25 particles with the Yukawa repulsion exp(−2r)/r in a periodic 3D cell

25 identical classical particles lie in a periodic cell of volume 25, which is a 1 : 1 : √2 box. They and their images interact by v(r) = exp(−2r)/r. Enclose e₀, the least value of the energy per particle e.

Bounds are rounded outwards (lower ones down, upper ones up). Gaps come from the printed bounds.

The edges are 2.605, 2.605, 3.684, and the wave exp(2πik·x) with indices (n₁ n₂ n₃) has k² = q/13.572, where q = 2n₁² + 2n₂² + n₃². Take Ewald's split v = s + w with s = ∫ exp(−τr²) exp(−1/τ) dτ/√(πτ) over τ > π, and let a hat denote the Fourier transform. Then e = b + ½ Σ s(r) + ½ Σ m ŵ(k). The first sum is over a particle's partners and images, averaged over particles, and the second over k ≠ 0, with m = |Σ exp(2πik·x)|²/625. The constant is b = [ŵ(0) − w(0)]/2 = 0.84012. Both sums are nonnegative, so e₀ ≥ 0.8401.

A Bravais lattice fits if its reciprocal basis has integer indices with determinant ±25. The best found are:
basis | q | first three r (partners) | ½ Σ s | ½ Σ m ŵ | e, at most
(1 2 2) (2 −1 −2) (2 −1 3) | 14, 14, 19 | 0.989 (2), 1.117 (4), 1.165 (4) | 0.0233 | 0.0227 | 0.8862
(1 −1 −3) (2 −1 2) (2 2 1) | 13, 14, 17 | 0.994 (2), 1.047 (2), 1.073 (2) | 0.0256 | 0.0252 | 0.8910
(1 −1 −3) (2 1 2) (0 2 −3) | 13, 14, 17 | 0.949 (2), 1.032 (2), 1.127 (2) | 0.0275 | 0.0258 | 0.8935
(1 0 3) (2 −1 −3) (2 2 −1) | 11, 19, 17 | 0.999 (2), 1.005 (2), 1.058 (2) | 0.02758 | 0.02889 | 0.8966
The best of 304 numerical descents is lower by 0.0019. A particle's nearest partners average 0.16 at 0.93, 0.16 at 0.96, 0.16 at 1.00, 7.2 at 1.03–1.13, 0.32 at 1.14–1.15 and 0.32 at 1.17, and its verified energy gives e₀ ≤ 0.8843.

Following Delsarte and Yudin, move a function g(x) = Σ g_k cos(2πk·x)/25 from the first sum to the second. Both stay nonnegative if g lies below s summed over images and g_k ≥ −ŵ(k), and the bound rises by [g₀ − g(0)]/2. Linear programs find g, and Taylor bounds on boxes prove the inequality. Gaps are relative to the 0.0442 between b and the upper bound. Unused waves have g_k = 0, so their ½ Σ m ŵ is dropped, which is listed for the best trial on the same scale. The relaxed (dual) optimum can give an unused wave an impossible m ≤ −0.002, and the first with k² < 5.5 is named.
q up to | waves | lower bound | gap | dropped | violated | seconds
4 | 20 | 0.8420 | 96% | 48% | m(1 1 1) = −0.51 | 0.2
9 | 58 | 0.8556 | 65% | 48% | m(2 1 0) = −0.31 | 0.3
16 | 128 | 0.8590 | 57% | 26% | m(1 1 4) = −0.090 | 0.4
33 | 386 | 0.8788 | 12% | under 0.1% | m(4 1 0) = −0.040 | 0.7
49 | 698 | 0.8797 | 10% | under 0.1% | m(5 0 0) = −0.034 | 2.3
66 | 1124 | 0.8797 | 10% | under 0.1% | m(2 0 8) = −0.073 | 3.1
So 0.8797 ≤ e₀ ≤ 0.8843.

Some waves of the best certificate, with m averaged over those related by symmetry (uncertified; 0 means zero within the solvers' tolerance):
indices | number | q | k | ŵ | ŵ + g_k | m, relaxed | m, trial
(0 0 1) | 2 | 1 | 0.271 | 1.05 | 1.07 | 0 | 2×10⁻⁷
(1 0 0) | 4 | 2 | 0.384 | 0.586 | 0.595 | 0 | 1×10⁻⁷
(1 0 1) | 8 | 3 | 0.470 | 0.359 | 0.359 | 0 | 6×10⁻⁵
(2 1 0) | 8 | 10 | 0.858 | 0.0273 | 0.0122 | 0 | 2×10⁻⁵
(1 0 3) | 8 | 11 | 0.900 | 0.0199 | 0.00859 | 0 | 2×10⁻⁵
(2 1 1) | 16 | 11 | 0.900 | 0.0199 | 0.00655 | 0 | 0.0013
(2 0 2) | 8 | 12 | 0.940 | 0.0146 | 0.0037 | 0 | 0.0003
(1 1 3) | 8 | 13 | 0.979 | 0.0108 | 0.0013 | 0 | 0.021
(2 1 2) | 16 | 14 | 1.016 | 0.00800 | 0 | 0.029 | 0.033
(0 0 4) | 2 | 16 | 1.086 | 0.00446 | 0.00018 | 0 | 3×10⁻⁶
(2 2 0) | 4 | 16 | 1.086 | 0.00446 | 0 | 0.51 | 0.73
(2 0 3) | 8 | 17 | 1.119 | 0.00334 | 0 | 0.56 | 0.74
(2 2 1) | 8 | 17 | 1.119 | 0.00334 | 0 | 0.090 | 0.014
(1 0 4) | 8 | 18 | 1.152 | 0.00251 | 0 | 0.13 | 0.0020
(3 0 0) | 4 | 18 | 1.152 | 0.00251 | 0.00025 | 0 | 0.00035
(2 1 3) | 16 | 19 | 1.183 | 0.00190 | 0 | 0.078 | 0.0030
(3 0 1) | 8 | 19 | 1.183 | 0.00190 | 0 | 0.075 | 0.0027
(1 1 4) | 8 | 20 | 1.214 | 0.00143 | 0 | 0.021 | 0.016
(2 2 2) | 8 | 20 | 1.214 | 0.00143 | 0 | 0.014 | 0.00067
(3 1 0) | 8 | 20 | 1.214 | 0.00143 | 0 | 0.12 | 0.052
(1 0 5) | 8 | 27 | 1.410 | 0.000214 | 0.0012 | 0 | 0.069
Over all waves, and from unrounded values, the trial's ½ Σ (ŵ + g_k) m is 47% of the gap, with 8% from (1 0 5), and its pairs' s − g is the rest.

The infinite fcc crystal has e = 0.8802. That lies within the enclosure, so no frustration is proved.